Heat-bath dynamics of the paths of a 3-state Markov chain

A doubly infinite sequence of the letters a, b, c is a stationary Markov chain, whose transition matrix is [[1,2,0], [1,0,2], [1,1,1]]/3. At rate 1 each site is redrawn given all the others. Bound the generator's gap Δ in equilibrium.

All bounds are rounded outwards (lower ones down, upper ones up). The percentage width comes from the printed bounds, as does the percentage after “at least”, which is rounded down.

Minus the generator is H = Σhᵢ, with projectors hᵢ = 1 − (conditional average over site i). In each context, with a dot for that site, the odds of a:b:c are
1:2:0 in a·a
1:0:2 in b·a
1:0:1 in b·b
1:1:1 in c·a
2:0:1 in c·b
0:2:1 in c·c
Elsewhere its value is forced.
The moves connect all fillings of 4 or more sites, so only constants are invariant.

Path coupling gives Δ ≥ κ if a one-site difference between two copies always heals faster, by κ, than it spreads. The same update rule extends to forbidden configurations, so the copies may pass through those. The difference heals at rate 1, and spreads at the total variation by which it shifts a neighbour's law. When the site beyond is a, b, c, that is:
difference | left | right | worst total
a/b | 2/3, 1/6, 1/3 | 2/3, 1/2, 1 | 5/3
a/c | 1/3, 1/3, 1/3 | 1/3, 1/3, 1/3 | 2/3
b/c | 1, 1/2, 2/3 | 1/3, 1/6, 2/3 | 5/3
So κ = 1 − 5/3 = −2/3, which fails.

H² is H plus anticommutators, and only nearby ones can be negative. They obey {hᵢ,hⱼ} ≥ −c(hᵢ + hⱼ), with c the largest canonical correlation below 1 between the two sites, given the rest. The leading cases, one for each nonzero value:
context | joint weights | c²
a··a | [[1,2,0], [2,0,4], [0,0,0]] | 2/3
a··b | [[1,0,0], [2,0,2], [0,0,0]] | 2²/(1·4·3·2) = 1/6
b··b | [[1,0,0], [0,0,0], [2,0,1]] | 1²/(1·3·3·1) = 1/9
c··a | [[1,2,0], [1,0,2], [1,1,1]] | 4/9
So c ≤ 0.817: H² ≥ (1 − 2c)H has coefficient −0.634 and fails.

The transfer matrix on a, b, c is [[1,2,0], [1,0,2], [1,1,1]]/3. From (3x + 1)x(x − 1) = 0 its top eigenvalue is 1, with eigenvector (1, 1, 1). So P(aa) = 1/9, P(ab) = 2/9, P(ba) = 1/9, P(bc) = 2/9, P(ca) = 1/9, P(cb) = 1/9, P(cc) = 1/9.

Upper bounds. A test function Σₓe^(ikx)uₓ gives Δ ≤ f/S, its Dirichlet form over its variance, per site. Below, [w] is 1 where the string w occurs and 0 elsewhere. For u = [b] at k = π, f sums probability × rate × |change|² over one direction of each move that contributes: (b→a)a 1/9 × 1/3 × 1; c(c→b)a 1/27 × 1/3 × 1; c(c→b)c 1/27 × 2/3 × 1. S is the Fourier sum of the covariances at all distances. The best few distinct bounds from each length of string, with k the best multiple of π/2 or π/3 for each u:
u | mean | covariance at distance 0, 1, … | k | S | f | Δ ≤
[a] | 1/3 | 2/9, 0, 0 | 0 | 2/9 | 11/81 | 11/18
[b] | 1/3 | 2/9, −1/9, 1/27 | π | 5/9 | 2/27 | 2/15
[a] − [b] | 0 | 2/3, −2/9, 2/27 | π | 4/3 | 23/81 | 23/108
[a] − [c] | 0 | 2/3, 1/9, −1/27 | 0 | 5/6 | 38/81 | 76/135
[ab] | 2/9 | 14/81, −4/81, 0 | π | 22/81 | 7/81 | 7/22
[ba] | 1/9 | 8/81, −1/81, 1/81 | π | 13/81 | 1/9 | 9/13
[aab] | 2/27 | 50/729, −4/729, −4/729 | π | 50/729 | 34/729 | 17/25
[abc] | 4/27 | 92/729, −16/729, −16/729 | π | 92/729 | 4/81 | 9/23
Optimizing u on 2, 3, 4, 5, 6 sites (4, 9, 20, 45, 101 parameters, 0.1 s) gives Δ ≤ 0.0975, 0.0721, 0.0707, 0.0705, 0.0705 at k = π.

Lower bounds. Let εₘ be the least nonzero level of m consecutive terms with the worst fixed boundary. Terms more than 1 apart commute, so their products are ≥ 0, and ‖h‖ ≤ 1. Squaring the block and adding its translates, as Knabe did, then gives Δ ≥ (mεₘ − 1)/(m − 1), which no length below makes positive. A semidefinite program also finds a γ for which H² − γH splits into positive m-term pieces and positive distant products, so Δ ≥ γ.
m | largest matrix | εₘ ≥ | that boundary | unknowns in the program | γ | seconds
2 | 7 | 0.1835 | a…a | 8 | fails (≈ −0.52) | 0.02
3 | 16 | 0.0747 | a…a | 62 | fails (≈ −0.024) | 0.04
4 | 36 | 0.0442 | a…c | 366 | 0.0398 | 0.2
5 | 81 | 0.0427 | a…c | 1983 | 0.0694 | 3
6 | 182 | 0.0491 | a…c | – | not run | 0.08
7 | 409 | 0.0499 | a…c | – | not run | 0.4

So 0.0694 ≤ Δ ≤ 0.0705, a width of 1.6% of the upper bound. The level ε₇ ≤ 0.0500, with 9, 20, 15, 12, 15, 20, 9% of its energy on successive terms, lies at least 27% below Δ: the ends put it inside the bulk gap.